Raising a lower bound a few operators at a time: 5 electrons in 4 orbitals of the isocyanato radical

The isocyanato radical (CNO, SMILES [N]=C=O). Bond lengths in Å: N–C 1.20; C–O 1.16. We keep 5 electrons in 4 localized ROHF/cc-pVDZ orbitals of the doublet, and freeze the other 16. Filled in the mean field: 1 = sp(O), 2 = π(C–O). Half filled: 3 = p(N) − p(O). Empty: 4 = π*(N–C–O).

Let a_p and b_p remove an up and a down electron from orbital p, and E_pq = a_p†a_q + b_p†b_q. Then H = Σ h_pq E_pq + ½ Σ (pq|rs) (E_pq E_rs − δ_qr E_ps) is defined by these rounded integrals, with h_pq = h_qp and (pq|rs) = (qp|rs) = (rs|pq). Any others are set to zero. That can drop small repulsion integrals, apart from their mean field, which we add to h. With that and the rounding, this H is only a model of the active space. Energies are in millihartree.
h11 = −3188, h22 = −2662, h33 = −1702, h44 = −1733, h23 = 280, h24 = −273, h34 = 369
(11|11) = 891, (11|22) = 588, (11|33) = 281, (11|44) = 415, (22|22) = 593, (22|33) = 340, (22|44) = 481, (33|33) = 552, (33|44) = 449, (44|44) = 528
(12|12) = 62, (13|13) = 16, (14|14) = 35, (23|23) = 68, (24|24) = 110, (34|34) = 110
(11|23) = −142, (11|24) = 150, (11|34) = −124, (22|23) = −88, (22|24) = 55, (22|34) = −105, (33|23) = 62, (33|24) = −13, (33|34) = 97, (44|23) = 10, (44|24) = −38, (44|34) = −28
(12|13) = −30, (12|14) = 43, (13|14) = −23, (23|24) = −66, (23|34) = 52, (24|34) = −5

E₀ is the lowest energy of this finite-basis H for N↑ = 3 up and N↓ = 2 down electrons. Write u_p = a_p†a_p and d_p = b_p†b_p for the occupations. ⟨H⟩ is linear in the moments, the expectation values of normal-ordered products, which make up the reduced density matrices (RDMs). As H is real, we can take the state to be real, so that a product and its adjoint have the same moment. Minimizing ⟨H⟩ over all values of the moments that meet a chosen set of necessary conditions is a semidefinite program, and gives a lower bound (the variational 2-RDM method, or bootstrap).

The N-representability conditions that we impose are:
- Sum rules: ⟨(N↑ − 3)X⟩ = ⟨(N↓ − 2)X⟩ = 0, where X is 1, a_p†a_q or b_p†b_q.
- Box bounds: a product of occupations has a moment between 0 and 1, and any other moment is within ±0.5.
- ⟨A†A⟩ ≥ 0 for each single operator A that is a product of one or two creators or annihilators.
- The square O†O has ⟨O†O⟩ ≥ 0 for every real combination O of the operators in a chosen basis, so that their moment matrix ⟨A†B⟩ is positive semidefinite. It has a block for each way of changing N↑ and N↓: a†a (with b†b and 1), a†b, b†a, aa, ba, bb, a†a†, a†b†, b†b†, a, b, a† and b†. Complete blocks give the P (pair), Q (hole pair) and G (particle–hole) conditions.

This H is small enough to diagonalize, so we do that first. To make a trial state, we take the main kets of the exact lowest state, and optimize and round their amplitudes. This trial state, which we don't normalize, gives an upper bound. In its kets, pq creates the singlet pair a_p†b_q† + a_q†b_p†, pp creates a_p†b_p†, and a lone p creates a_p†.
ψ = 500|11 22 3⟩ − 52|11 33 2⟩ + 51|11 34 2⟩ − 50|11 44 3⟩ − 35|11 33 4⟩ + 16|11 24 3⟩ − 7|22 44 3⟩ − 6|22 33 4⟩
Its energy is U ≈ −8556.442, and its correlation energy, counted from its first ket, is 24. The orbitals hold 2.00, 1.95, 1.02 and 0.04 electrons, each rounded separately. By the gap we mean U minus the lower bound, and by a gain or loss a rise or fall of the lower bound. We also solve with complete blocks beforehand, and use that bound and E₀ to judge our progress and decide when to stop.

We start with an empty basis. The bound is then −12644.

At each step we look for single operators or small groups that would rule out the current minimizer, and shortlist them, mainly by cheap estimates that use ψ. We try each candidate by solving again, and keep the one that raises the bound most per operator. Those that we show or work through are picked afterwards: the winner, and a sample that favours large gains and violations. Choices are made before rounding, and ties or very near ties are broken arbitrarily. Gains, losses and computed bounds follow from the rounded gaps, so a very small gain or loss shows as zero. Moments, matrix entries, weights and other diagnostics are each rounded from unrounded values, so they can disagree in the last digits, or show as zero when small. Numbers are computed in floating point unless they are called proved. Proved bounds are rounded outwards, and the windows between them come from the printed numbers, as do percentages. By the minimizer we mean the optimal moments, taken near their analytic centre if they aren't unique.

The dual solution is a certificate: it writes ⟨H⟩ as the bound plus nonnegative terms, such as weighted squares. A term's slack is its value in ψ, so the slacks add up to the gap and show where the bound, or ψ, falls short. In a tight certificate, an operator's square can therefore have a large weight only if the operator nearly annihilates ψ. A certificate's split into squares isn't unique, so squares that we quote in different places can come from different splits.

Step 1. The gap is 4088. We try 22 candidates, and show 7.
Terms with most slack, taking at most one from each block: 384(0.5 + ⟨u3b3†b4⟩) has 187; 379(0.5 + ⟨d3a3†a4⟩) has 186; 344(0.5 − ⟨d3b2†b4⟩) has 172.
The off-diagonal moments that lower the minimizer's energy most, relative to ψ, are ⟨b2†b4⟩ = 0.33 (−0.07 in ψ; coefficient −546 in ⟨H⟩, counting every term with this moment), ⟨d1a2†a4⟩ = −0.5 (0.04 in ψ; coefficient 300 in ⟨H⟩), ⟨d1a2†a3⟩ = 0.5 (0.01 in ψ; coefficient −284 in ⟨H⟩) and ⟨u1b2†b4⟩ = −0.5 (−0.07 in ψ; coefficient 300 in ⟨H⟩).
Gains from some candidates: a2†a4, a3†a4, b2†b3 and b4†b3 → 518; b1†a1, b2†a4, b3†a4 and b4†a4 → 369; b3a3 and b4a3 → 202; b3b2, b4b2 and b4b3 → 361; b3b2 and b4b3 → 172; a2†a3†, a2†a4† and a3†a4† → 214; a1†b2†, a1†b4†, a2†b1† and a4†b1† → 488.
A larger group can help where its members can't. So when progress is slow, we may also add many of a block's operators at once, and repeatedly drop those that the certificate needs least. Of the groups along the way that are small enough for one step (never over 14) and keep over 15% of the gain that the pruning starts with, we take the one that gains most per operator. Blocks that are hardly violated or lack fewer than four operators are left out. A dash means that the operators added gain too little to be worth pruning, or that pruning left no such group.
block | lowest eigenvalue if complete | missing operators | gain from all | group left by pruning | its gain | per operator
a†a | −5.6 | 33 | 4080 | 1, a2†a3, a2†a4, u3, a3†a4, u4, b2†b3, b2†b4, b3†b2, d3, b4†b2, b4†b3, d4 | 2914 | 224
a†b | −2.0 | 16 | 3346 | a1†b1, a1†b2, a1†b3, a1†b4, a2†b2, a2†b3, a2†b4, a3†b2, a3†b3, a3†b4, a4†b2, a4†b3, a4†b4 | 3053 | 235
b†a | −1.9 | 16 | 2486 | b1†a1, b1†a2, b1†a3, b1†a4, b2†a2, b2†a3, b2†a4, b3†a3, b3†a4, b4†a2, b4†a3, b4†a4 | 2201 | 183
aa | −0.78 | 6 | 311 | – | – | –
ba | −2.1 | 16 | 2918 | b2a2, b3a2, b4a2, b2a3, b3a3, b4a3, b2a4, b3a4, b4a4 | 2298 | 255
bb | −1.0 | 6 | 361 | b3b2, b4b2, b4b3 | 361 | 120
a†a† | −1.0 | 6 | 214 | – | – | –
a†b† | −2.6 | 16 | 3158 | a1†b2†, a1†b4†, a2†b1†, a2†b2†, a2†b3†, a2†b4†, a3†b1†, a3†b2†, a3†b3†, a3†b4†, a4†b1†, a4†b2†, a4†b3†, a4†b4† | 2504 | 179
b†b† | −1.0 | 6 | 361 | b1†b2†, b1†b3†, b1†b4† | 361 | 120
b | −0.10 | 4 | 0 | – | – | –
b† | −0.10 | 4 | 0 | – | – | –
We keep b2a2, b3a2, b4a2, b2a3, b3a3, b4a3, b2a4, b3a4 and b4a4.

Step 2. The gap is 1790. We try 22 candidates, and show 9.
Terms with most slack: the square of b3a3 + 0.97 b2a3 − 0.93 b4a3 + 0.55 b2a2 + … with weight 145 has 246; 344(0.5 + ⟨d1b2†b4⟩) has 148; 228(0.5 − ⟨u1a2†a3⟩) has 112.
(a) The minimizer has ⟨u1a2†a3⟩ = 0.5 (0.01 in ψ; coefficient −224 in ⟨H⟩), ⟨u1⟩ = 1, ⟨u2⟩ = 1, ⟨u3⟩ = 0.88, ⟨u1u2⟩ = 1, ⟨u1u3⟩ = 0.88 and ⟨a2†a3⟩ = 0. For O = a1†a2† − a1†a3†,
⟨O†O⟩ = [1 − ⟨u1⟩ − ⟨u2⟩ + ⟨u1u2⟩] + [1 − ⟨u1⟩ − ⟨u3⟩ + ⟨u1u3⟩] − 2[⟨u1a2†a3⟩ − ⟨a2†a3⟩] = 0.00 + 0.00 − 1.00 = −1.00, against 0 in ψ.
Adding a1†a2† and a1†a3† would constrain ⟨u1a2†a3⟩, whose box-bound term has slack 112. They gain 94.
(b) The minimizer has ⟨d1b3†b4⟩ = 0.5 (−0.01 in ψ; coefficient −202 in ⟨H⟩), ⟨d1b2†b4⟩ = −0.5 (−0.07 in ψ; coefficient 214 in ⟨H⟩), ⟨d1b2†b3⟩ = 0.5 (0.10 in ψ; coefficient −224 in ⟨H⟩), ⟨d1d2⟩ = 0.30, ⟨d1d3⟩ = 0.58 and ⟨d1d4⟩ = 0. For O = b4b1 + 0.8 b2b1 − 0.7 b3b1,
⟨O†O⟩ = ⟨d1d4⟩ + 0.64⟨d1d2⟩ + 0.49⟨d1d3⟩ + 1.6⟨d1b2†b4⟩ − 1.4⟨d1b3†b4⟩ − 1.12⟨d1b2†b3⟩ = 0.00 + 0.19 + 0.28 − 0.80 − 0.70 − 0.56 = −1.59, against 0.43 in ψ.
Adding b2b1, b3b1 and b4b1 would constrain ⟨d1b2†b4⟩, ⟨d1b2†b3⟩ and ⟨d1b3†b4⟩, whose box-bound terms have slack 148 + 101 + 64 = 313. They gain 235.
(c) The minimizer has ⟨a1†b1†b4a2⟩ = −0.5 (0.00 in ψ; coefficient 86 in ⟨H⟩), ⟨a1†b1†b4a3⟩ = 0.5 (0.00 in ψ; coefficient −46 in ⟨H⟩), ⟨u1d1⟩ = 0.88, ⟨u2d4⟩ = 0.05, ⟨u3d4⟩ = 0.05 and ⟨d4a2†a3⟩ = 0.05. For O = b4a2 − b4a3 + 0.8 b1a1,
⟨O†O⟩ = ⟨u2d4⟩ + ⟨u3d4⟩ + 0.64⟨u1d1⟩ − 2⟨d4a2†a3⟩ + 1.6⟨a1†b1†b4a2⟩ − 1.6⟨a1†b1†b4a3⟩ = 0.05 + 0.05 + 0.56 − 0.10 − 0.80 − 0.80 = −1.04, against 0.66 in ψ.
Adding b1a1 would constrain ⟨a1†b1†b2a2⟩, ⟨a1†b1†b4a2⟩, ⟨a1†b1†b2a4⟩, ⟨a1†b1†b4a4⟩ and 5 more, whose box-bound terms have slack 62 + 43 + 43 + 34 + 122 = 304. It gains 223.
Gains from other candidates: a1†a2 and a1†a4 → 172; b2b1 and b4b1 → 123; a1†a2† and a1†a4† → 172; a2†a3†, a2†a4† and a3†a4† → 319; a2†a4† and a3†a4† → 94; a1†b3†, a2†b1† and a4†b1† → 140.
We keep b1a1, which takes a pair from sp(O). The new certificate has b1a1 in the square of b1a1 + 0.91 b2a2 + 0.63 b4a2 + 0.63 b2a4 + …, with weight 68, and its cross terms with b1a1 supply all of the coefficient 86 of ⟨a1†b1†b4a2⟩ in ⟨H⟩.

Step 3. The gap is 1567. We try 22 candidates, and show 10.
(a) The minimizer has ⟨a1†b4†b1a2⟩ = −0.5 (0.00 in ψ; coefficient 86 in ⟨H⟩) and ⟨a1†b4†b1a3⟩ = 0.5 (0.00 in ψ; coefficient −46 in ⟨H⟩). For A = a1†b4†, B = a2†b1† and C = a3†b1†,
⟨A†A⟩ = 1 − ⟨u1⟩ − ⟨d4⟩ + ⟨u1d4⟩ = 0
⟨A†B⟩ = ⟨a1†b4†b1a2⟩ = −0.5, ⟨B†B⟩ = 1 − ⟨u2⟩ − ⟨d1⟩ + ⟨u2d1⟩ = 0
⟨A†C⟩ = ⟨a1†b4†b1a3⟩ = 0.5, ⟨B†C⟩ = −⟨a2†a3⟩ + ⟨d1a2†a3⟩ = 0.5, ⟨C†C⟩ = 1 − ⟨u3⟩ − ⟨d1⟩ + ⟨u3d1⟩ = 0.11
So O = A + B − 0.9C has ⟨O†O⟩ = −2.7, against less than 0.01 in ψ.
Adding a1†b4†, a2†b1† and a3†b1† would constrain ⟨a1†b4†b1a2⟩, ⟨d1a2†a3⟩ and ⟨a1†b4†b1a3⟩, whose box-bound terms have slack 43 + 31 + 23 = 97. They gain 112.
(b) The minimizer has ⟨u1a2†a4⟩ = −0.5 (0.04 in ψ; coefficient 214 in ⟨H⟩) and ⟨u1a3†a4⟩ = 0.5 (−0.01 in ψ; coefficient −202 in ⟨H⟩). For A = a1†a2†, B = a1†a3† and C = a1†a4†,
⟨A†A⟩ = 1 − ⟨u1⟩ − ⟨u2⟩ + ⟨u1u2⟩ = 0
⟨A†B⟩ = −⟨a2†a3⟩ + ⟨u1a2†a3⟩ = 0.5, ⟨B†B⟩ = 1 − ⟨u1⟩ − ⟨u3⟩ + ⟨u1u3⟩ = 0
⟨A†C⟩ = −⟨a2†a4⟩ + ⟨u1a2†a4⟩ = −0.5, ⟨B†C⟩ = −⟨a3†a4⟩ + ⟨u1a3†a4⟩ = 0.5, ⟨C†C⟩ = 1 − ⟨u1⟩ − ⟨u4⟩ + ⟨u1u4⟩ = 0
So O = A − B + C has ⟨O†O⟩ = −3.0, against 0 in ψ.
Adding a1†a2†, a1†a3† and a1†a4† would constrain ⟨u1a2†a4⟩, ⟨u1a2†a3⟩ and ⟨u1a3†a4⟩, whose box-bound terms have slack 103 + 82 + 41 = 226. They gain 346.
Gains from other candidates: a1†a2 and a1†a4 → 171; b2b1, b3b1 and b4b1 → 225; b2b1 and b4b1 → 114; a1†a2† and a1†a4† → 172; a2†a3†, a2†a4† and a3†a4† → 346; a2†a3† and a3†a4† → 172; a1†b4†, a2†b1† and a4†b1† → 152; b2†b3† and b3†b4† → 114.
We keep a1†a2†, a1†a3† and a1†a4†.

Step 4. The gap is 1221. We try 22 candidates, and show 10.
Slack in each block or other part of the certificate, leaving out any that rounds to zero: box bounds 806, single operators 5, ba 410.
Terms with most slack: the square of b3a3 + 0.91 b2a3 − 0.89 b4a3 + 0.47 b3a2 + … with weight 170 has 230; 344(0.5 + ⟨d1b2†b4⟩) has 148.
(a) The minimizer has ⟨d1a2†a4⟩ = −0.5 (0.04 in ψ; coefficient 300 in ⟨H⟩) and ⟨a1†b3†b1a2⟩ = 0.5 (0.00 in ψ; coefficient −60 in ⟨H⟩). For A = a1†b3†, B = a2†b1† and C = a4†b1†,
⟨A†A⟩ = 1 − ⟨u1⟩ − ⟨d3⟩ + ⟨u1d3⟩ = 0
⟨A†B⟩ = ⟨a1†b3†b1a2⟩ = 0.5, ⟨B†B⟩ = 1 − ⟨u2⟩ − ⟨d1⟩ + ⟨u2d1⟩ = 0
⟨A†C⟩ = ⟨a1†b3†b1a4⟩ = 0.5, ⟨B†C⟩ = −⟨a2†a4⟩ + ⟨d1a2†a4⟩ = −0.46, ⟨C†C⟩ = 1 − ⟨u4⟩ − ⟨d1⟩ + ⟨u4d1⟩ = 0
So O = A − B − C has ⟨O†O⟩ = −2.9, against less than 0.01 in ψ.
Adding a1†b3†, a2†b1† and a4†b1† would constrain ⟨d1a2†a4⟩, ⟨a1†b3†b1a2⟩ and ⟨a1†b3†b1a4⟩, whose box-bound terms have slack 38 + 30 + 23 = 91. They gain 112.
(b) The minimizer has ⟨d1a2†a4⟩ = −0.5 (0.04 in ψ; coefficient 300 in ⟨H⟩) and ⟨a1†b2†b1a2⟩ = −0.5 (0.00 in ψ; coefficient 124 in ⟨H⟩). For A = a1†b2†, B = a1†b4†, C = a2†b1† and D = a4†b1†,
⟨A†A⟩ = 1 − ⟨u1⟩ − ⟨d2⟩ + ⟨u1d2⟩ = 0
⟨A†B⟩ = −⟨b2†b4⟩ + ⟨u1b2†b4⟩ = −0.45, ⟨B†B⟩ = 1 − ⟨u1⟩ − ⟨d4⟩ + ⟨u1d4⟩ = 0
⟨A†C⟩ = ⟨a1†b2†b1a2⟩ = −0.5, ⟨B†C⟩ = ⟨a1†b4†b1a2⟩ = −0.5, ⟨C†C⟩ = 1 − ⟨u2⟩ − ⟨d1⟩ + ⟨u2d1⟩ = 0
⟨A†D⟩ = ⟨a1†b2†b1a4⟩ = −0.5, ⟨B†D⟩ = ⟨a1†b4†b1a4⟩ = −0.5, ⟨C†D⟩ = −⟨a2†a4⟩ + ⟨d1a2†a4⟩ = −0.46, ⟨D†D⟩ = 1 − ⟨u4⟩ − ⟨d1⟩ + ⟨u4d1⟩ = 0
So O = A + B + C + D has ⟨O†O⟩ = −5.8, against less than 0.01 in ψ.
Adding a1†b2†, a1†b4†, a2†b1† and a4†b1† would constrain ⟨a1†b2†b1a2⟩, ⟨a1†b4†b1a2⟩, ⟨a1†b2†b1a4⟩, ⟨d1a2†a4⟩ and 2 more, whose box-bound terms have slack 62 + 43 + 43 + 38 + 67 = 253. They gain 318.
Gains from other candidates: u3, d1, b3†b2 and b3†b4 → 268; a1†b1 and a2†b2 → 62; b2b1, b3b1 and b4b1 → 206; b3b2 and b4b3 → 132; a1†b2†, a1†b3†, a1†b4† and a2†b1† → 257; a1†b3†, a1†b4†, a2†b1† and a3†b1† → 155; b2†b3†, b2†b4† and b3†b4† → 206; b2†b3† and b3†b4† → 91.
We keep a1†b2†, a1†b4†, a2†b1† and a4†b1†. Since a1†b4† puts an electron into the nearly full sp(O), it nearly annihilates ψ, and its square averages to only 0.0001 there. The new certificate has a1†b4† in the square of a1†b4† + 0.74 a1†b2† + 0.29 a2†b1† + 0.24 a4†b1†, with weight 147, and its cross terms with a1†b4† supply 219 of the coefficient 300 of ⟨u1b2†b4⟩ in ⟨H⟩.

In tables, O combines the new operators, and perhaps some already in the basis, so that its square has a negative average at the minimizer.

Step 5. The gap is 903. We try 22 candidates, and show 7.
Terms with most slack: the square of b3a3 + 0.75 b2a3 − 0.59 b4a3 + 0.46 b3a2 + … with weight 196 has 185; 213(0.5 − ⟨d3b2†b4⟩) has 107; 254(0.5 − ⟨d1b2†b3⟩) has 101.
Off the diagonal, the energy is lowered most by ⟨a2†a4⟩ = 0.41 (0.04 in ψ; coefficient −546 in ⟨H⟩), ⟨d1a2†a3⟩ = 0.5 (0.01 in ψ; coefficient −284 in ⟨H⟩), ⟨u1b3†b4⟩ = 0.5 (−0.01 in ψ; coefficient −248 in ⟨H⟩) and ⟨d1a3†a4⟩ = 0.5 (−0.01 in ψ; coefficient −248 in ⟨H⟩).
add | O | ⟨O†O⟩ | in ψ | gain
d1, b2†b3, b2†b4 | b2†b4 − 0.7 b2†b3 + 0.5 d1 | −1.1 | 0.15 | 120
b1†b2, b1†b4 | b1†b2 − b1†b4 | −0.87 | 0.001 | 94
a1†b1, a3†b2, a3†b3 | a1†b1 + a3†b2 − a3†b3 | −2.9 | 0.01 | 111
a1†b3† | a1†b3† − a4†b1† | −1.0 | <0.01 | 114
a1†b3†, a3†b1† | a1†b3† − a2†b1† + 0.9 a3†b1† | −2.7 | <0.01 | 274
a3†b1† | a3†b1† − 0.7 a1†b2† − 0.7 a1†b4† | −1.3 | <0.01 | 114
b1†b2†, b1†b4† | b1†b2† + b1†b4† | −1.0 | <0.01 | 154
We keep a1†b3† and a3†b1†. Since a1†b3† puts an electron into the nearly full sp(O), it nearly annihilates ψ, and its square averages to only 0.0002 there. The new certificate has a1†b3† in the square of a1†b3† − 0.32 a1†b2† − 0.21 a1†b4† − 0.12 a2†b1† + …, with weight 244, and its cross terms with a1†b3† supply −158 of the coefficient −284 of ⟨u1b2†b3⟩ in ⟨H⟩.

Step 6. The gap is 629. We try 22 candidates, and show 11.
(a) The minimizer has ⟨d3b2†b4⟩ = 0.5 (0.00 in ψ; coefficient −130 in ⟨H⟩), ⟨d4b2†b3⟩ = −0.5 (0.00 in ψ; coefficient 30 in ⟨H⟩), ⟨d2b3†b4⟩ = −0.5 (0.00 in ψ; coefficient −78 in ⟨H⟩), ⟨d2d3⟩ = 0.04, ⟨d2d4⟩ = 0.03 and ⟨d3d4⟩ = 0. For O = b3b2 + b4b2 + b4b3,
⟨O†O⟩ = ⟨d2d3⟩ + ⟨d2d4⟩ + ⟨d3d4⟩ + 2⟨d2b3†b4⟩ − 2⟨d3b2†b4⟩ + 2⟨d4b2†b3⟩ = 0.04 + 0.03 + 0.00 − 1.00 − 1.00 − 1.00 = −2.93, against less than 0.01 in ψ.
Adding b3b2, b4b2 and b4b3 would constrain ⟨d3b2†b4⟩, ⟨d2b3†b4⟩ and ⟨d4b2†b3⟩, whose box-bound terms have slack 172 + 62 + 27 = 261. They gain 312.
(b) The minimizer has ⟨d1b3†b4⟩ = 0.48 (−0.01 in ψ; coefficient −202 in ⟨H⟩) and ⟨d1b2†b3⟩ = 0.5 (0.10 in ψ; coefficient −224 in ⟨H⟩). For A = b1†b2†, B = b1†b3† and C = b1†b4†,
⟨A†A⟩ = 1 − ⟨d1⟩ − ⟨d2⟩ + ⟨d1d2⟩ = 0
⟨A†B⟩ = −⟨b2†b3⟩ + ⟨d1b2†b3⟩ = 0.5, ⟨B†B⟩ = 1 − ⟨d1⟩ − ⟨d3⟩ + ⟨d1d3⟩ = 0.03
⟨A†C⟩ = −⟨b2†b4⟩ + ⟨d1b2†b4⟩ = −0.5, ⟨B†C⟩ = −⟨b3†b4⟩ + ⟨d1b3†b4⟩ = 0.5, ⟨C†C⟩ = 1 − ⟨d1⟩ − ⟨d4⟩ + ⟨d1d4⟩ = 0.04
So O = A − B + C has ⟨O†O⟩ = −2.9, against less than 0.01 in ψ.
Adding b1†b2†, b1†b3† and b1†b4† would constrain ⟨d1b2†b3⟩, whose box-bound term has slack 80. They gain 312.
Gains from other candidates: b1†b2 and b1†b4 → 121; d2, b2†b4 and b3†b4 → 132; b2†b3, b2†b4 and b3†b4 → 123; b2†b4, d3 and b3†b4 → 214; a2†b3 and a3†b2 → 50; b2b1, b3b1 and b4b1 → 118; b3b2 and b4b3 → 157; b4b2 and b4b3 → 90; b1†b2† and b1†b3† → 90.
We keep b3b2, b4b2 and b4b3.

If a square averages to −v at the minimizer, forcing it up to zero should raise the bound by about kv²/2, where k is its stiffness. A new operator often gains more than that, since it allows other squares too. One extra solve gives the stiffness of every square: 1/k = gᵀ(∇²Φ)⁻¹g, where g is the gradient of that average with respect to the independent moments, and Φ = −μ Σ log det is the interior-point solver's barrier, summed over the blocks and scalar inequalities, at the central path's point with μ = gap/200. These estimates can be a poor guide, so we leave them out at steps where box bounds account for much of the gap.

Step 7. The gap is 317. We try 22 candidates, and show 11.
Terms with most slack: the square of b2a2 + 0.57 b4a2 + 0.53 b4a4 − 0.51 b2a3 + … with weight 133 has 137; 105(0.5 − ⟨u2b2†b3⟩) has 42.
(a) The minimizer has ⟨a1†b1†b2a2⟩ = −0.5 (0.00 in ψ; coefficient 124 in ⟨H⟩) and ⟨a1†b1†b2a3⟩ = 0.5 (0.00 in ψ; coefficient −60 in ⟨H⟩). For A = a1†b1†, B = a2†b2† and C = a3†b2†,
⟨A†A⟩ = 1 − ⟨u1⟩ − ⟨d1⟩ + ⟨u1d1⟩ = 0
⟨A†B⟩ = ⟨a1†b1†b2a2⟩ = −0.5, ⟨B†B⟩ = 1 − ⟨u2⟩ − ⟨d2⟩ + ⟨u2d2⟩ = 0
⟨A†C⟩ = ⟨a1†b1†b2a3⟩ = 0.5, ⟨B†C⟩ = −⟨a2†a3⟩ + ⟨d2a2†a3⟩ = 0.22, ⟨C†C⟩ = 1 − ⟨u3⟩ − ⟨d2⟩ + ⟨u3d2⟩ = 0
So O = A + 0.8B − 0.8C has ⟨O†O⟩ = −1.9, against 0.03 in ψ.
Adding a1†b1†, a2†b2† and a3†b2† would give the enlarged matrix the lowest eigenvalue −0.82, whose eigenvector's square has stiffness 120, which suggests a gain of 40. They gain 54, though none of them helps alone.
(b) The minimizer has ⟨a2†b2†b3a3⟩ = −0.45 (0.00 in ψ; coefficient 136 in ⟨H⟩), ⟨d3⟩ = 0.41 (0.03 in ψ), ⟨u2⟩ = 0.99, ⟨u3⟩ = 0.86, ⟨d2⟩ = 0.77, ⟨u2d2⟩ = 0.76 and ⟨u3d3⟩ = 0.28. For O = a2†b2† + a3†b3†,
⟨O†O⟩ = [1 − ⟨u2⟩ − ⟨d2⟩ + ⟨u2d2⟩] + [1 − ⟨u3⟩ − ⟨d3⟩ + ⟨u3d3⟩] + 2⟨a2†b2†b3a3⟩ = 0.00 + 0.01 − 0.90 = −0.89, against 0.014 in ψ.
Adding a2†b2† and a3†b3† would give eigenvalue −0.45 and stiffness 4100, so we expect 415, except that a gain can't exceed the gap. They gain 81, though neither helps alone.
(c) The minimizer has ⟨a2†a4⟩ = 0.5 (0.04 in ψ; coefficient −546 in ⟨H⟩) and ⟨u4⟩ = 0.15. For O = a2† + 0.5 a4†,
⟨O†O⟩ = [1 − ⟨u2⟩] + 0.25[1 − ⟨u4⟩] − ⟨a2†a4⟩ = 0.01 + 0.21 − 0.50 = −0.28, against 0.21 in ψ.
Adding a2† and a4† would give eigenvalue −0.22 and stiffness 3300, so we expect 80. They gain 25.
Gains from other candidates: u1 and a2†a4 → 24; a2†a3 and a4†a3 → 25; a2†a3 and b3†b2 → 55; a3†a2, a4†a2 and b2†b3 → 53; a1†b2, a2†b1 and a3†b1 → 18; a2†b3 and a3†b2 → 75; a2†b3, a3†b2 and a4†b3 → 104; a1†b1† and a2†b2† → 10.
We keep a2†b2† and a3†b3†.

Step 8. The gap is 235.5. We try 22 candidates, and show 8.
(a) The minimizer has ⟨u3b2†b3⟩ = −0.19 (0.10 in ψ; coefficient 124 in ⟨H⟩) and ⟨u3d2⟩ = 0.61 (0.96 in ψ). For A = a3†b2† and B = a3†b3†,
⟨A†A⟩ = 1 − ⟨u3⟩ − ⟨d2⟩ + ⟨u3d2⟩ = 0.03
⟨A†B⟩ = −⟨b2†b3⟩ + ⟨u3b2†b3⟩ = −0.34, ⟨B†B⟩ = 1 − ⟨u3⟩ − ⟨d3⟩ + ⟨u3d3⟩ = 0
So O = A + B has ⟨O†O⟩ = −0.65, against 0.010 in ψ.
Adding a3†b2† would give eigenvalue −0.34 and stiffness 570, so we expect 33. It gains 45.0.
(b) The minimizer has ⟨a1†b1†b2a2⟩ = −0.5 (0.00 in ψ; coefficient 124 in ⟨H⟩), ⟨u1⟩ = 1.00, ⟨u2⟩ = 1.00, ⟨d1⟩ = 0.87, ⟨d2⟩ = 0.70, ⟨u1d1⟩ = 0.87 and ⟨u2d2⟩ = 0.70. For O = a1†b1† + a2†b2†,
⟨O†O⟩ = [1 − ⟨u1⟩ − ⟨d1⟩ + ⟨u1d1⟩] + [1 − ⟨u2⟩ − ⟨d2⟩ + ⟨u2d2⟩] + 2⟨a1†b1†b2a2⟩ = 0.00 + 0.00 − 1.00 = −1.00, against 0.02 in ψ.
Adding a1†b1† would give eigenvalue −0.61 and stiffness 620, so we expect 115. It gains 46.1.
Gains from other candidates: the constant and a2†a4 → 31.3; u1 and a2†a4 → 31.3; u2 and a2†a4 → 31.5; a2†b1 and a4†b1 → 36.8; a2†b3† → 17.8; a2† and a4† → 31.8.
We keep a1†b1†, which puts a pair into sp(O).

Step 9. The gap is 189.4. We try 22 candidates.
Terms with most slack: the square of b3a2 + 0.87 b3a3 − 0.75 b4a2 − 0.75 b2a2 + … with weight 108 has 103.
As a check, we then solve for each operator not yet in block a†b†, with these gains: a2†b3† → 13.0; a2†b4† → 27.5; a3†b2† → 39.5; a3†b4† → 9.7; a4†b2† → 42.4; a4†b3† → 22.5; a4†b4† → 20.2.
The best of these is also the best of our candidates. We keep a4†b2†, which puts a pair into π(C–O) and π*(N–C–O). The new certificate has a4†b2† in the square of a2†b2† + 0.37 a3†b3† + 0.35 a1†b1† + 0.33 a4†b2†, with weight 359, and its cross terms with a4†b2† supply −240 of the coefficient −546 of ⟨a2†a4⟩ in ⟨H⟩.

Step 10. The gap is 147.0. We try 22 candidates, and show 11.
(a) The minimizer has ⟨u3b2†b3⟩ = −0.26 (0.10 in ψ; coefficient 124 in ⟨H⟩), ⟨d2a2†a3⟩ = 0.20 (0.00 in ψ; coefficient −176 in ⟨H⟩), ⟨d2⟩ = 0.90, ⟨d3⟩ = 0.12, ⟨u2d2⟩ = 0.89, ⟨u3d2⟩ = 0.87, ⟨u3d3⟩ = 0.12, ⟨b2†b3⟩ = 0.01 and ⟨a2†b3†b2a3⟩ = −0.08. For O = a3†b2 − 0.9 a3†b3 + 0.7 a2†b2,
⟨O†O⟩ = [⟨d2⟩ − ⟨u3d2⟩] + 0.81[⟨d3⟩ − ⟨u3d3⟩] + 0.49[⟨d2⟩ − ⟨u2d2⟩] − 1.8[⟨b2†b3⟩ − ⟨u3b2†b3⟩] − 1.4⟨d2a2†a3⟩ + 1.26⟨a2†b3†b2a3⟩ = 0.03 + 0.00 + 0.00 − 0.49 − 0.28 − 0.10 = −0.84, against 0.013 in ψ.
Adding a2†b2, a3†b2 and a3†b3 would give eigenvalue −0.36 and stiffness 680, so we expect 44. They gain 48.6.
(b) The minimizer has ⟨a1†b1†b2a3⟩ = 0.5 (0.00 in ψ; coefficient −60 in ⟨H⟩), ⟨u1⟩ = 1.00, ⟨u3⟩ = 0.97, ⟨d1⟩ = 0.90 and ⟨u1d1⟩ = 0.90. For O = a1†b1† − a3†b2†,
⟨O†O⟩ = [1 − ⟨u1⟩ − ⟨d1⟩ + ⟨u1d1⟩] + [1 − ⟨u3⟩ − ⟨d2⟩ + ⟨u3d2⟩] − 2⟨a1†b1†b2a3⟩ = 0.00 + 0.00 − 1.00 = −1.00, against 0.01 in ψ.
Adding a3†b2† would give eigenvalue −0.58 and stiffness 190, so we expect 32. It gains 31.6.
(c) The minimizer has ⟨b2†b4⟩ = 0.02 (−0.07 in ψ; coefficient −546 in ⟨H⟩), ⟨u2b2†b4⟩ = −0.14 (−0.07 in ψ; coefficient 110 in ⟨H⟩), ⟨d4⟩ = 0.09 (0.01 in ψ), ⟨u2⟩ = 0.98 and ⟨u2d4⟩ = 0.07. For O = a2†b4† + 0.9 a2†b2†,
⟨O†O⟩ = [1 − ⟨u2⟩ − ⟨d4⟩ + ⟨u2d4⟩] + 0.81[1 − ⟨u2⟩ − ⟨d2⟩ + ⟨u2d2⟩] + 1.8[⟨u2b2†b4⟩ − ⟨b2†b4⟩] = 0.00 + 0.01 − 0.29 = −0.28, against 0.023 in ψ.
Adding a2†b4† would give eigenvalue −0.18 and stiffness 1700, so we expect 28. It gains 26.0.
Gains from other candidates: a1†a3 and b2†b1 → 7.1; a2†a1, a3†a1 and b1†b2 → 8.9; u2, u3 and b2†b3 → 15.2; a2†b1 and a3†b1 → 2.7; a2†b2 and a2†b4 → 15.5; b1†a3 and b2†a1 → 5.1; a2†b3† → 38.3; a3†b4† → 12.9.
We keep a2†b3†, which puts a pair into π(C–O) and p(N) − p(O).

Step 11. The gap is 108.7. We try 22 candidates, and show 9.
Terms with most slack: the square of b4a2 − b3a2 − 0.61 b2a3 − 0.54 b3a4 + … with weight 112 has 55.
(a) The minimizer has ⟨a2†b2†b4a3⟩ = 0.23 (0.00 in ψ; coefficient −132 in ⟨H⟩), ⟨u2⟩ = 0.98, ⟨u3⟩ = 0.97, ⟨d2⟩ = 0.90, ⟨d4⟩ = 0.11, ⟨u2d2⟩ = 0.89 and ⟨u3d4⟩ = 0.09. For O = a2†b2† − a3†b4†,
⟨O†O⟩ = [1 − ⟨u2⟩ − ⟨d2⟩ + ⟨u2d2⟩] + [1 − ⟨u3⟩ − ⟨d4⟩ + ⟨u3d4⟩] − 2⟨a2†b2†b4a3⟩ = 0.01 + 0.01 − 0.46 = −0.44, against 0.024 in ψ.
Adding a3†b4† would give eigenvalue −0.26 and stiffness 990, so we expect 33. It gains 24.8.
(b) The minimizer has ⟨a1†b1†b2a3⟩ = 0.5 (0.00 in ψ; coefficient −60 in ⟨H⟩), ⟨u1⟩ = 1.00, ⟨d1⟩ = 0.93, ⟨u1d1⟩ = 0.93 and ⟨u3d2⟩ = 0.87. For O = a1†b1† − a3†b2†,
⟨O†O⟩ = [1 − ⟨u1⟩ − ⟨d1⟩ + ⟨u1d1⟩] + [1 − ⟨u3⟩ − ⟨d2⟩ + ⟨u3d2⟩] − 2⟨a1†b1†b2a3⟩ = 0.00 + 0.00 − 1.00 = −1.00, against 0.01 in ψ.
Adding a3†b2† would give eigenvalue −0.54 and stiffness 280, so we expect 41. It gains 39.3.
Gains from other candidates: a2†a3 and b2†b3 → 8.3; a3†a1 and b1†b2 → 13.0; a3†a2, a4†a2 and b2†b4 → 13.7; a2†b2, a2†b4 and a3†b2 → 23.2; a3†b2 and a3†b4 → 14.7; b1†a3 and b2†a1 → 11.5; a4†b4† → 11.2.
We keep a3†b2†, which puts a pair into π(C–O) and p(N) − p(O). The new certificate has a3†b2† in the square of a3†b2† + 0.94 a3†b3† − 0.56 a4†b2† − 0.16 a1†b1† + …, with weight 122, and its cross terms with a3†b2† supply −40 of the coefficient −60 of ⟨a1†b1†b2a3⟩ in ⟨H⟩.

Step 12. The gap is 69.4. We try 22 candidates, and show 9.
add | lowest eigenvector of the enlarged matrix | eigenvalue −v | eigenvector's square in ψ | k | kv²/2 | gain
u2, u3, b2†b4 | 0.6 b2†b4 − 0.5 u3 + 0.5 u2 | −0.17 | 0.016 | 780 | 11 | 10.0
a2†a3, a3†a2, b2†b4 | 0.7 b2†b4 − 0.6 a2†a3 − 0.5 a3†a2 | −0.22 | 0.014 | 840 | 20 | 20.3
a2†a3, b2†b4 | 0.8 a2†a3 − 0.6 b2†b4 | −0.15 | 0.015 | 920 | 10 | 11.9
a2†b2, a2†b4 | 0.7 a2†b2 − 0.7 a2†b4 | −0.15 | 0.008 | 1400 | 16 | 13.7
a2†b2, a2†b4, a3†b4 | 0.7 a2†b2 + 0.5 a3†b4 − 0.4 a2†b4 | −0.25 | 0.004 | 1700 | 53 | 31.6
a2†b2, a3†b4 | 0.7 a2†b2 + 0.7 a3†b4 | −0.19 | 0.001 | 960 | 17 | 15.4
a2†b4, a3†b2 | 0.7 a3†b2 + 0.7 a2†b4 | −0.18 | 0.005 | 1000 | 16 | 14.6
a2†b4† | 0.7 a2†b4† − 0.5 a3†b2† + 0.4 a2†b2† + 0.3 a1†b1† + … | −0.29 | 0.009 | 1500 | 63 | 50.8
a3†b4† | 0.7 a3†b4† − 0.5 a2†b2† − 0.4 a3†b2† − 0.2 a1†b1† + … | −0.26 | 0.007 | 1100 | 37 | 30.8
We keep a2†b4†, which puts a pair into π(C–O) and π*(N–C–O).

Step 13. The gap is 18.60. We try 22 candidates.
Terms with most slack: the square of b4a3 − 0.78 b4a4 + 0.44 b3a4 − 0.28 b2a2 + … with weight 316 has 12.2.
As a check, we then solve for each operator not yet in block a†b†, with these gains: a3†b4† → 10.44; a4†b3† → 5.27; a4†b4† → 6.09.
The best of these is also the best of our candidates. We keep a3†b4†, which puts a pair into p(N) − p(O) and π*(N–C–O).

Step 14. The gap is 8.16. We try 22 candidates, and show 9.
Terms with most slack: the square of b4a4 − 0.78 b3a4 − 0.32 b2a4 + 0.25 b2a2 + … with weight 372 has 2.4; the square of a2†b2† + 0.99 a1†b1† + 0.69 a4†b2† + 0.34 a3†b3† + … with weight 236 has 1.5; the square of a4†b4 with weight 262 has 1.2.
(a) The minimizer has ⟨u2d4⟩ = 0.017 (0.005 in ψ), ⟨a2†b2†b4a4⟩ = −0.122 (−0.096 in ψ; coefficient 220 in ⟨H⟩), ⟨d2⟩ = 0.96, ⟨d4⟩ = 0.017 and ⟨u4d2⟩ = 0.01. For O = a2†b4 − 0.1 a4†b2,
⟨O†O⟩ = [⟨d4⟩ − ⟨u2d4⟩] + 0.01[⟨d2⟩ − ⟨u4d2⟩] + 0.2⟨a2†b2†b4a4⟩ = 0.0000 + 0.0095 − 0.0244 = −0.0149, against 0 in ψ.
Adding a2†b4 and a4†b2 would give eigenvalue −0.014 and stiffness 21000, so we expect 2.1. They gain 2.43.
(b) The minimizer has ⟨u2d2⟩ = 0.955 (0.960 in ψ), ⟨u2⟩ = 0.988, ⟨u4⟩ = 0.04, ⟨d2⟩ = 0.963 and ⟨u4d4⟩ = 0.02. For O = a2†b2† + 0.1 a4†b4†,
⟨O†O⟩ = [1 − ⟨u2⟩ − ⟨d2⟩ + ⟨u2d2⟩] + 0.01[1 − ⟨u4⟩ − ⟨d4⟩ + ⟨u4d4⟩] + 0.2⟨a2†b2†b4a4⟩ = 0.0040 + 0.0096 − 0.0244 = −0.0108, against 0.0048 in ψ.
Adding a4†b4† would give eigenvalue −0.020 and stiffness 9100, so we expect 1.8. It gains 3.56.
(c) The minimizer has ⟨u1u4⟩ = 0.042 (0.025 in ψ). For A = a1†a4 and B = b3†b1,
⟨A†A⟩ = ⟨u4⟩ − ⟨u1u4⟩ = 0
⟨A†B⟩ = ⟨a1†b1†b3a4⟩ = 0.041, ⟨B†B⟩ = ⟨d1⟩ − ⟨d1d3⟩ = 0.97
So O = A − 0.04B has ⟨O†O⟩ = −0.0017, against 0.0010 in ψ.
Adding a1†a4 and b3†b1 would give eigenvalue −0.0017 and stiffness 70000, so we expect 0.10. They gain 0.25.
Gains from other candidates: a2†a4, b3†b2 and b4†b2 → 1.51; a2†a4 and b4†b2 → 0.12; a1†b4 and a4†b1 → 0.48; a2†b2 and a3†b2 → 0.16; a2†b4, a3†b3 and a4†b2 → 2.60; a4†b3† → 2.41.
We keep a4†b4†, which puts a pair into π*(N–C–O). To see why a2†b2† and a4†b4† go together, note that a2†b2†|11 44 3⟩ = a4†b4†|11 22 3⟩. These kets have amplitudes −50 and 500 in ψ, so they cancel in a2†b2† + 0.1 a4†b4†. Its square averages to 0.0048 in ψ, against 0.014 for a2†b2† alone. The new certificate has a4†b4† in the square of a2†b2† + 0.95 a1†b1† + 0.57 a4†b2† + 0.1 a4†b4† + …, with weight 207, and its cross terms with a4†b4† supply 42 of the coefficient 220 of ⟨a2†b2†b4a4⟩ in ⟨H⟩.

Step 15. The gap is 4.60. We try 22 candidates, and show 7.
(a) The minimizer has ⟨a2†b2†b3a4⟩ = 0.097 (0.067 in ψ; coefficient −132 in ⟨H⟩), ⟨d3a2†a3⟩ = −0.002 (0.007 in ψ; coefficient 124 in ⟨H⟩), ⟨u2d3⟩ = 0.026 (0.020 in ψ), ⟨d2⟩ = 0.96, ⟨d3⟩ = 0.032, ⟨u3d3⟩ = 0.013, ⟨u4d2⟩ = 0.00 and ⟨a3†b2†b3a4⟩ = −0.104. For O = a2†b3 − 0.6 a3†b3 + 0.2 a4†b2,
⟨O†O⟩ = [⟨d3⟩ − ⟨u2d3⟩] + 0.36[⟨d3⟩ − ⟨u3d3⟩] + 0.04[⟨d2⟩ − ⟨u4d2⟩] + 1.2⟨d3a2†a3⟩ − 0.4⟨a2†b2†b3a4⟩ + 0.24⟨a3†b2†b3a4⟩ = 0.0060 + 0.0068 + 0.0384 − 0.0024 − 0.0388 − 0.0250 = −0.0150, against 0.0045 in ψ.
Adding a2†b3, a3†b3 and a4†b2 would give eigenvalue −0.012 and stiffness 14000, so we expect 1.0. They gain 1.30.
(b) The minimizer has ⟨a2†b2†b3a4⟩ = 0.097 (0.067 in ψ; coefficient −132 in ⟨H⟩) and ⟨a2†a3⟩ = 0.001 (0.007 in ψ; coefficient 560 in ⟨H⟩). For A = a2†b2†, B = a3†b2†, C = a4†b3† and D = a4†b4†,
⟨A†A⟩ = 1 − ⟨u2⟩ − ⟨d2⟩ + ⟨u2d2⟩ = 0.012
⟨A†B⟩ = −⟨a2†a3⟩ + ⟨d2a2†a3⟩ = 0.001, ⟨B†B⟩ = 1 − ⟨u3⟩ − ⟨d2⟩ + ⟨u3d2⟩ = 0.018
⟨A†C⟩ = ⟨a2†b2†b3a4⟩ = 0.097, ⟨B†C⟩ = ⟨a3†b2†b3a4⟩ = −0.104, ⟨C†C⟩ = 1 − ⟨u4⟩ − ⟨d3⟩ + ⟨u4d3⟩ = 0.96
⟨A†D⟩ = ⟨a2†b2†b4a4⟩ = −0.105, ⟨B†D⟩ = ⟨a3†b2†b4a4⟩ = −0.01, ⟨C†D⟩ = −⟨b3†b4⟩ + ⟨u4b3†b4⟩ = 0.00, ⟨D†D⟩ = 1 − ⟨u4⟩ − ⟨d4⟩ + ⟨u4d4⟩ = 0.97
So O = A − 0.5B − 0.2C + 0.1D has ⟨O†O⟩ = −0.016, against 0.0060 in ψ.
Adding a4†b3† would give eigenvalue −0.021 and stiffness 10000, so we expect 2.2. It gains 3.78.
Gains from other candidates: a2†a4, b3†b2 and b4†b2 → 1.08; a4†a2, d1 and b2†b4 → 0.67; a2†b2 and a4†b2 → 0.09; a2†b2 and a4†b4 → 0.23; a2†b4 and a4†b4 → 1.08.
We keep a4†b3†, which puts a pair into p(N) − p(O) and π*(N–C–O). Note that a2†b2†|11 33 4⟩ = −a4†b3†|11 22 3⟩. These kets have amplitudes −35 and 500 in ψ, so they cancel in a2†b2† − 0.07 a4†b3†. Its square averages to 0.010 in ψ, against 0.014 for a2†b2† alone. The new certificate has a4†b3† in the square of a2†b2† − 0.56 a3†b2† + 0.42 a1†b1† − 0.16 a4†b3† + …, with weight 275, and its cross terms with a4†b3† supply −87 of the coefficient −132 of ⟨a2†b2†b3a4⟩ in ⟨H⟩.

With 32 operators added, the bound is −8557.259 and the gap is 0.817. We stop here to keep the program small.

To judge what completing one block would gain, we can add up kv²/2 over the negative eigenvectors that it would have at the last minimizer:
block | lowest eigenvalue | Σ kv²/2 | gain
a†a | −0.0026 | 1.1 | 0.792
a†b | −0.0094 | 1.4 | 0.786
b†a | 0.0001 | 0 | 0.000
aa | 0.0061 | 0 | 0.000
ba | 0 | 0 | 0.000
bb | 0 | 0 | 0.000
a†a† | 0 | 0 | 0.000
b†b† | 0 | 0 | 0.000
Completing every block, which gives all of P, Q and G, would leave a gap of 0.021. Adding the T1 and T2 conditions as well, ⟨O†O + OO†⟩ ≥ 0 for every cubic O, would leave 0.021.

To see which of the first 14 choices still matter, we take each out of the final basis in turn:
operators | gain when added | loss if removed now
b2a2, b3a2, b4a2, b2a3, b3a3, b4a3, b2a4, b3a4, b4a4 | 2298 | 225.6
b1a1 | 223 | 0.261
a1†a2†, a1†a3†, a1†a4† | 346 | 358
a1†b2†, a1†b4†, a2†b1†, a4†b1† | 318 | 503
a1†b3†, a3†b1† | 274 | 132.2
b3b2, b4b2, b4b3 | 312 | 356
a2†b2†, a3†b3† | 81 | 202.0
a1†b1† | 46.1 | 92.4
a4†b2† | 42.4 | 5.93
a2†b3† | 38.3 | 22.02
a3†b2† | 39.3 | 52.2
a2†b4† | 50.8 | 12.49
a3†b4† | 10.44 | 6.50
a4†b4† | 3.56 | 4.93

Call an orbital full if it holds over 1.5 electrons in ψ, empty if under 0.5, and otherwise half-full. This is what the bound loses when a whole class of operators is taken out of the basis, leaving aside the constant and any linear operators:
takes electrons from | puts them into | operators | loss
full, full | – | 2 | 1.995
full, half-full | – | 3 | 230.8
empty, full | – | 3 | 187.4
half-full, half-full | – | 1 | 24.73
empty, half-full | – | 3 | 341
empty, empty | – | 1 | 23.50
– | full, full | 5 | 857
– | full, half-full | 5 | 550
– | empty, full | 5 | 578
– | half-full, half-full | 1 | 12.19
– | empty, half-full | 2 | 11.69
– | empty, empty | 1 | 4.93

The sum-of-squares certificate for the conditions that we chose, rounded to rational numbers and verified in exact arithmetic, proves E₀ ≥ −8557.260. These are some of its main squares:
weight | operator | slack
623 | a2†b2† + 0.15 a4†b2† − 0.12 a3†b2† + 0.1 a3†b3† + … | 0.01
474 | b4a4 + 0.22 b3a3 + 0.1 b2a2 + 0.04 b3a4 + … | 0.17
329 | b3a4 + 0.36 b3a3 + 0.32 b4a3 + 0.08 b2a3 + … | 0.01
237 | b4a2 + 0.3 b3a3 + 0.12 b4a3 + 0.07 b2a2 + … | 0.07
226 | a3†b2† + 0.39 a3†b3† + 0.26 a2†b3† − 0.25 a4†b2† + … | 0.05
190 | a4†b2† + 0.34 a2†b4† + 0.29 a3†b3† + 0.14 a3†b4† + … | 0.002
Note that b4a4|11 44 3⟩ = b2a2|11 22 3⟩. These kets have amplitudes −50 and 500 in ψ, so they cancel in b4a4 + 0.1 b2a2. Its square averages to 0.00019 in ψ, against 0.010 for b4a4 alone.

With the trial state, we have proved −8557.260 ≤ E₀ ≤ −8556.442, a window of 0.818, or 3.4% of ψ's correlation energy. Our earlier diagonalization gave E₀ ≈ −8556.464, so the lower bound is off by 0.796 and the upper by 0.022.